Spin conditions in density-matrix bounds: selenoformaldehyde (H₂CSe) with C–H at 1.9 Å, (6e, 6o)

The model geometry is planar C2v, with these bond lengths in Å: C–Se 1.74; each C–H 1.10. Angle: H1–C–H2 116°. From there C–H1 and C–H2 are set to 1.9 Å, the pieces moving rigidly. H is the Coulomb Hamiltonian of 6 electrons in the 6 natural orbitals of a CASSCF/def2-SVP solution, averaged equally over ³A₁ and ¹A₁, with 18 inner orbitals (10 a₁, 1 a₂, 3 b₁, 4 b₂) kept full. This finite model is defined by its integrals in double precision, and its lower bounds say nothing about the continuum.

Orbitals (C2v labels; main atomic weights):
1 (a₁): σ(C–H); H 1s 37%, C 2p 32%, C 2s 30%
2 (b₂): σ(C–H); H 1s 60%, C 2p 37%
3 (b₁): π(C–Se); Se 4p 57%, C 2p 43%
4 (b₁): π*(C–Se); C 2p 56%, Se 4p 43%
5 (a₁): σ*(C–H); H 1s 63%, C 2s 19%
6 (b₂): σ*(C–H); C 2p 55%, H 1s 39%

The determinant Φ with occupations |221100⟩ and unpaired spins up lies at −2438.1525 hartree. E is H's lowest triplet eigenvalue, in millihartree (mEh) from there, and −E will be called the correlation energy. How much does each way of imposing the spin tighten the lower bound, and can the bounds order the triplet and the singlet of this H?

Energy bounds are rounded outwards (lower ones down, upper ones up), unless marked ≈. The gaps and percentages that follow come from the printed numbers.

⟨H⟩ is linear in the one- and two-electron density matrices (the moments), so its minimum under conditions that every state obeys is a lower bound, here certified in interval arithmetic. The minimizing moments are called the optimum. With annihilators a, occupations n = a†a and their total N, ⟨B†B⟩ ≥ 0 for any linear combination B of monomials aa (D), a†a† (Q) or a†a (G). For aaa (T1) or a†aa (T2), the three-electron terms cancel in ⟨B†B + BB†⟩ ≥ 0. T2′ is ⟨B†B + CC†⟩ ≥ 0, where C is of type a†aa and B adds single annihilators to it.

Full CI (45 ³A₁ functions) gives a state Ψ with the leading weights |221100⟩ 0.716, |111111⟩ 0.061, |122010⟩ 0.049, |212001⟩ 0.039, |201120⟩ 0.037, |021120⟩ 0.022 and occupations 1.786, 1.746, 1.086, 0.914, 0.281, 0.186. Another triplet lies only about 0.063 mEh higher, so an optimum may resemble a mixture of states more than Ψ. Ψ proves E ≤ −119.59 and is numerically exact, so a lower bound's gap to that is its own slack. The lowest singlet (¹A₁, led by |222000⟩ 0.760, |112011⟩ 0.058) is at most −210.54, the lowest quintet (⁵B₂, led by |211110⟩ 0.797, |121101⟩ 0.134) is at most −28.0 and the lowest septet (⁷A₁, led by |111111⟩ 1.00) is at most 104.1.

With only ⟨X(N − 6)⟩ = 0, for X = 1 or a†a, every spin is admitted, so the singlet caps the bound at −210.54. ⟨X(S_z − 1)⟩ = 0 admits every S ≥ 1. ⟨S²⟩ = 2 on spin-averaged moments admits mixtures, such as 5/6 singlet and 1/6 septet (5/6×0 + 1/6×12 = 2). Those trial states give 5/6×(−210.54) + 1/6×104.1 ≈ −158.1, which is below E and caps that bound. One can also fix ⟨S²⟩ together with any S_z of the triplet. In the top component, S_z = 1, which is Ψ's and has 4 ↑ and 2 ↓ electrons, ⟨S₋S₊⟩ = 2 − 1×2 = 0, so ⟨XS₊⟩ = 0 as well.

Lower bounds on E, with gaps over the correlation energy:
imposed | moments | DQG | DQG+T1 | DQG+T1+T2′ | seconds | ⟨S²⟩ at DQG
no spin | 120 | −222.6 (86%) | −214.2 (79%) | −211.3 (77%) | 0.05/0.08/0.2 | 0.03
S², averaged | 120 | −186.6 (56%) | −163.0 (36%) | −160.9 (35%) | 0.04/0.08/0.2 | 2.00
S_z = 1 alone | 276 | −134.40 (12%) | −124.26 (3.9%) | −121.94 (2.0%) | 0.07/0.2/0.7 | 2.03
S², S_z = 0 | 276 | −186.5 (56%) | −163.0 (36%) | −160.8 (34%) | 0.07/0.1/0.6 | 2.00
S², S_z = 1, S₊ | 276 | −133.71 (12%) | −124.24 (3.9%) | −121.89 (1.9%) | 0.08/0.2/0.6 | 2.00

The top component closes 79% of the averaged DQG gap. In a true triplet, the projection theorem gives that component's n↑, n↓ = n/2 ± 1/2 ⟨s·S⟩ for an orbital with occupation n and spin s. At the DQG optima (uncertified):
orbital | n↑, n↓ in Ψ | top component | averaged n | averaged ⟨s·S⟩ | implied n↑, n↓
1 | 0.935, 0.852 | 0.966, 0.851 | 1.750 | 0.274 | 1.012, 0.738
2 | 0.896, 0.850 | 0.925, 0.325 | 1.679 | 0.330 | 1.005, 0.675
3 | 0.983, 0.103 | 0.942, 0.650 | 1.673 | 0.400 | 1.037, 0.637
4 | 0.893, 0.021 | 0.351, 0.065 | 0.326 | 0.390 | 0.358, −0.032
5 | 0.170, 0.111 | 0.670, 0.078 | 0.332 | 0.314 | 0.323, 0.009
6 | 0.123, 0.063 | 0.147, 0.031 | 0.240 | 0.293 | 0.267, −0.027
No triplet has n₁↑ = 1.012, n₂↑ = 1.005, n₃↑ = 1.037, n₄↓ = −0.032 or n₆↓ = −0.027.

With S_z = 1 alone, the DQG optimum breaks ⟨XS₊⟩ = 0 for X = a†₂↓a₂↑.
term of XS₊ | Ψ | that optimum
a†₁↑a†₂↓a₂↑a₁↓ | −0.030 | −0.011
n₂↓ − n₂↑n₂↓ | 0.038 | 0.029
a†₂↓a†₃↑a₃↓a₂↑ | −0.004 | 0.001
a†₂↓a†₄↑a₄↓a₂↑ | −0.006 | −0.007
a†₂↓a†₅↑a₅↓a₂↑ | 0.005 | 0.007
a†₂↓a†₆↑a₆↓a₂↑ | −0.003 | −0.001
sum | 0.000 | 0.018

Even in the top component, the DQG optimum violates T1, for example on orbitals 1, 2 [σ(C–H)] and 5, 6 [σ*(C–H)]. Take B₁ = a₆↑a₅↓a₂↓ and B₂ = a₅↓a₅↑a₁↓ (braces are anticommutators).
rounded mean of | Ψ | DQG
{B₁†, B₁} = n₂↓n₅↓n₆↑ + (1−n₂↓)(1−n₅↓)(1−n₆↑) = 1 − n₂↓ − n₅↓ − n₆↑ + n₂↓n₅↓ + n₂↓n₆↑ + n₅↓n₆↑ | 0.037 | 0.618
{B₂†, B₂} = n₁↓n₅↑n₅↓ + (1−n₁↓)(1−n₅↑)(1−n₅↓) | 0.039 | 0.056
{B₁†, B₂} = −[n₅↓ + (1−n₅↓)]a†₂↓a†₆↑a₅↑a₁↓ = −a†₂↓a†₆↑a₅↑a₁↓ | −0.033 | −0.216
In the last column the cross term's size exceeds the Cauchy–Schwarz limit √(0.618×0.056) = 0.186. For B = B₁ + 3B₂, ⟨B†B + BB†⟩ = 0.618 + 9×0.056 − 6×0.216 = −0.174, against 0.190 in Ψ. Alone, this 2×2 block gives E ≥ −133.39, closing 2.3% of the gap.

There too, the DQG optimum violates T2, for example on orbitals 2 [σ(C–H)], 3 [π(C–Se)], 4 [π*(C–Se)] and 5, 6 [σ*(C–H)]. Take B₁ = a†₄↑a₆↑a₅↑ and B₂ = a†₃↓a₅↑a₂↓.
rounded mean of | Ψ | DQG
{B₁†, B₁} = (1−n₄↑)n₅↑n₆↑ + n₄↑(1−n₅↑)(1−n₆↑) = n₄↑ − n₄↑n₅↑ − n₄↑n₆↑ + n₅↑n₆↑ | 0.733 | 0.275
{B₂†, B₂} = n₂↓(1−n₃↓)n₅↑ + (1−n₂↓)n₃↓(1−n₅↑) | 0.093 | 0.004
{B₁†, B₂} = −[n₅↑ + (1−n₅↑)]a†₃↓a†₆↑a₄↑a₂↓ = −a†₃↓a†₆↑a₄↑a₂↓ | 0.184 | 0.090
In the last column the cross term's size exceeds the Cauchy–Schwarz limit √(0.275×0.004) = 0.033. For B = B₁ − 3B₂, ⟨B†B + BB†⟩ = 0.275 + 9×0.004 − 6×0.090 = −0.229, against 0.466 in Ψ. Alone, this 2×2 block gives E ≥ −133.62, closing 0.6% of the gap.

With averaged moments, the DQG optimum violates T1, for example on orbitals 2 [σ(C–H)], 3 [π(C–Se)] and 4 [π*(C–Se)]. Take B₁ = a₄↓a₃↑a₂↑ and B₂ = a₄↑a₃↑a₂↓.
rounded mean of | averaged Ψ | DQG
{B₁†, B₁} = n₂↑n₃↑n₄↓ + (1−n₂↑)(1−n₃↑)(1−n₄↓) = 1 − n₂↑ − n₃↑ − n₄↓ + n₂↑n₃↑ + n₂↑n₄↓ + n₃↑n₄↓ | 0.149 | 0.024
{B₂†, B₂} = n₂↓n₃↑n₄↑ + (1−n₂↓)(1−n₃↑)(1−n₄↑) | 0.302 | 0.001
{B₁†, B₂} = [n₃↑ + (1−n₃↑)]a†₂↑a†₄↓a₄↑a₂↓ = a†₂↑a†₄↓a₄↑a₂↓ | −0.005 | 0.051
In the last column the cross term's size exceeds the Cauchy–Schwarz limit √(0.024×0.001) = 0.005. For B = B₁ − B₂, ⟨B†B + BB†⟩ = 0.024 + 0.001 − 2×0.051 = −0.077, against 0.461 in the averaged Ψ.

The singlet is bounded with averaged moments and ⟨S²⟩ = 0. With the top component's bounds and the two trial energies, that encloses its height above the triplet.
conditions | singlet ≥ | at least | at most
DQG | −222.12 | −222.12 − (−119.59) = −102.53 | −210.54 − (−133.71) = −76.83
DQG+T1 | −214.01 | −214.01 − (−119.59) = −94.42 | −210.54 − (−124.24) = −86.30
DQG+T1+T2′ | −211.25 | −211.25 − (−119.59) = −91.66 | −210.54 − (−121.89) = −88.65
DQG proves that the singlet is the lower of the two in these orbitals, and the last rung pins the splitting to a width of 3.01, or 3.3% of the trial energies' difference.